Temple's bound for H₇⁶⁺ as a hexagonal pyramid

Nuclei 1–6 (charge 1) are at height z = 0, 4 from the z axis, at azimuths 0°, 60°, …, 300°; nucleus 7 (charge 1) is at (0,0,2.4). They are held fixed. An electron in ℝ³, at distances r₁, …, r₇ from them, has H = −½Δ − 1/r₁ − … − 1/r₇ in atomic units. We enclose its ground energy E from a trial function's mean ⟨H⟩ and variance σ².

Bounds are rounded outwards (lower ones down, upper ones up), and gaps come from the printed numbers. Each basis's ⟨H⟩ and Eckart's numerator are rounded up, and ρ and Eckart's denominator down.

The point group C₆v makes the sites within {1–6} equivalent. The distances, which the sums use unrounded, are
site | to 1 | to 2 | to 3 | to 4 | to 5 | to 6 | to 7 | others' charge/distance, summed | ⟨H⟩ in its 1s orbital
1 | 0 | 4 | 6.93 | 8 | 6.93 | 4 | 4.66 | 1.13 | −1.63
7 | 4.66 | 4.66 | 4.66 | 4.66 | 4.66 | 4.66 | 0 | 1.29 | −1.79

The ground state has no node, so the group leaves it unchanged, and all trial functions below are invariant too. If ρ is at most the next level of that symmetry, then ⟨(H−E)(H−ρ)⟩ ≥ 0, so E ≥ ⟨H⟩ − σ²/(ρ − ⟨H⟩) once ⟨H⟩ < ρ. Birman–Schwinger with N Sturmian shells on each of the 7 sites and a bounded tail certifies these floors under the first three such levels:
N | lowest | second | third | time
2 | −4.51 | −4.50 | −3.15 | 20 ms
4 | −2.44 | −2.43 | −1.76 | 10 ms
6 | −1.95 | −1.87 | −1.48 | 30 ms
8 | −1.88 | −1.75 | −1.40 | 60 ms
12 | −1.86 | −1.70 | −1.38 | 0.3 s
18 | −1.853 | −1.686 | −1.372 | 3.8 s
So take ρ = −1.69.

As a first trial function u, add up
2e^(−0.3rᵢ²) + 2e^(−2rᵢ²) for i = 1–6;
e^(−0.06r₇²) + 10e^(−0.3r₇²) + 10e^(−2r₇²).
With T = −½Δ and V = T − H, normalized u has ⟨T⟩ = 0.414, ⟨V⟩ = 2.212, ‖Tu‖² = 0.722, 2⟨Tu,Vu⟩ = 2.917 and ⟨V²⟩ = 5.692. So ⟨H⟩ is in [−1.798, −1.797] and σ² = ‖Hu‖² − ⟨H⟩² ≈ 0.722 − 2.917 + 5.692 − 3.232, from unrounded integrals, is at most 0.265, which gives E ≥ −1.798 − 0.265/0.107 ≥ −4.28.

Now give each site Gaussians with exponents 0.015×2.5ʲ, j = 0–31 for s, 1–10 for p, 1–6 for d and 2–4 for f, and keep their combinations of that symmetry; the interval integrals take 7.7 s. Temple uses the Ritz vector, and Lehmann's bound is Temple's maximized over the basis, which grows in j or in angular momentum, whichever gives the smaller σ². The split is the percentage of σ² within 0.15 of a site, from 0.15 to 1.5, and beyond 1.5 (uncertified).
basis | size | ⟨H⟩ | σ² ≤ | split | Temple | Lehmann | its gap/(−E)
s, j≤3 | 8 | −1.752 | 0.213 | 33/49/18 | −5.19 | −4.93 | 172%
sp, j≤3 | 17 | −1.803 | 0.160 | 39/52/9 | −3.22 | −2.91 | 60%
sp, j≤6 | 32 | −1.846 | 0.156 | 86/13/1 | −2.85 | −2.50 | 35%
sp, j≤10 | 52 | −1.848 | 0.0349 | 94/1/5 | −2.07 | −2.04 | 10%
sp, j≤15 | 62 | −1.8487 | 0.00540 | 64/6/30 | −1.883 | −1.881 | 1.7%
sp, j≤20 | 72 | −1.8487 | 0.00236 | 17/13/70 | −1.864 | −1.861 | 0.66%
spd, j≤20 | 96 | −1.85013 | 0.000570 | 65/9/26 | −1.8537 | −1.8532 | 0.17%
spd, j≤25 | 106 | −1.85013 | 0.000253 | 21/21/58 | −1.8518 | −1.8514 | 0.069%
spdf, j≤25 | 121 | −1.850184 | 7.75×10⁻⁵ | 52/14/34 | −1.85067 | −1.85058 | 0.021%
spdf, j≤31 | 133 | −1.850184 | 4.57×10⁻⁵ | 19/23/58 | −1.85047 | −1.85038 | 0.011%
In the last row Temple's bound is 4.57×10⁻⁵/0.160 ≈ 0.00029 under ⟨H⟩, and beats the Sturmian floor −1.853.

Raising the top exponent from 143 to 13970 divides σ² by 6.5 and lifts Temple's bound by 0.19, while the unrounded ⟨H⟩ moves by 9×10⁻⁶. A missing cusp costs variance in proportion to (charge × ψ)² at the site. The best ψ has |ψ| = 0.094 at {1–6} and |ψ| = 0.42 at {7}, which, counting every site, predicts shares of 23% and 77%; within 0.15 of the sites, the row sp, j≤10 has 23% and 77%. In the row sp, j≤6, Lehmann's vector cuts Temple's error, measured from −1.850184, 1.5-fold although only 94% of it is the wanted state; 3% is the last row's second Ritz state, at −1.68.

Leaving out some of the 133 functions moves the two unrounded bounds as follows:
left out | ⟨H⟩ rises by | Lehmann falls by
j>10 | 8.8×10⁻⁶ | 0.16
exponents up to 0.0375 | 1.3×10⁻⁶ | 2.1×10⁻⁵
p | 0.0052 | 0.042
d | 0.00058 | 0.0036
f | 5.2×10⁻⁵ | 0.00073
those on {1–6} | 0.017 | 0.012
those on {7} | 0.049 | 0.024

The second level's floor from N = 6, −1.87, is under E itself and can't serve as ρ. With ρ = −1.75 from N = 8, Temple's last gap would be 0.00046 in place of 0.00029. Lehmann's method with two levels under ρ = −1.38 gives E ≥ −1.85025. Its floor for the second level of this symmetry, with the second Ritz value, puts that level in [−1.681001, −1.680924], which is [0.16918, 0.16933] above E. By Eckart's inequality, at most (⟨H⟩ − E)/(ρ − E) ≤ 6.6×10⁻⁵/0.160 ≤ 0.00042 of the last Ritz vector's squared norm lies outside the true state. Altogether −1.85025 ≤ E ≤ −1.850184.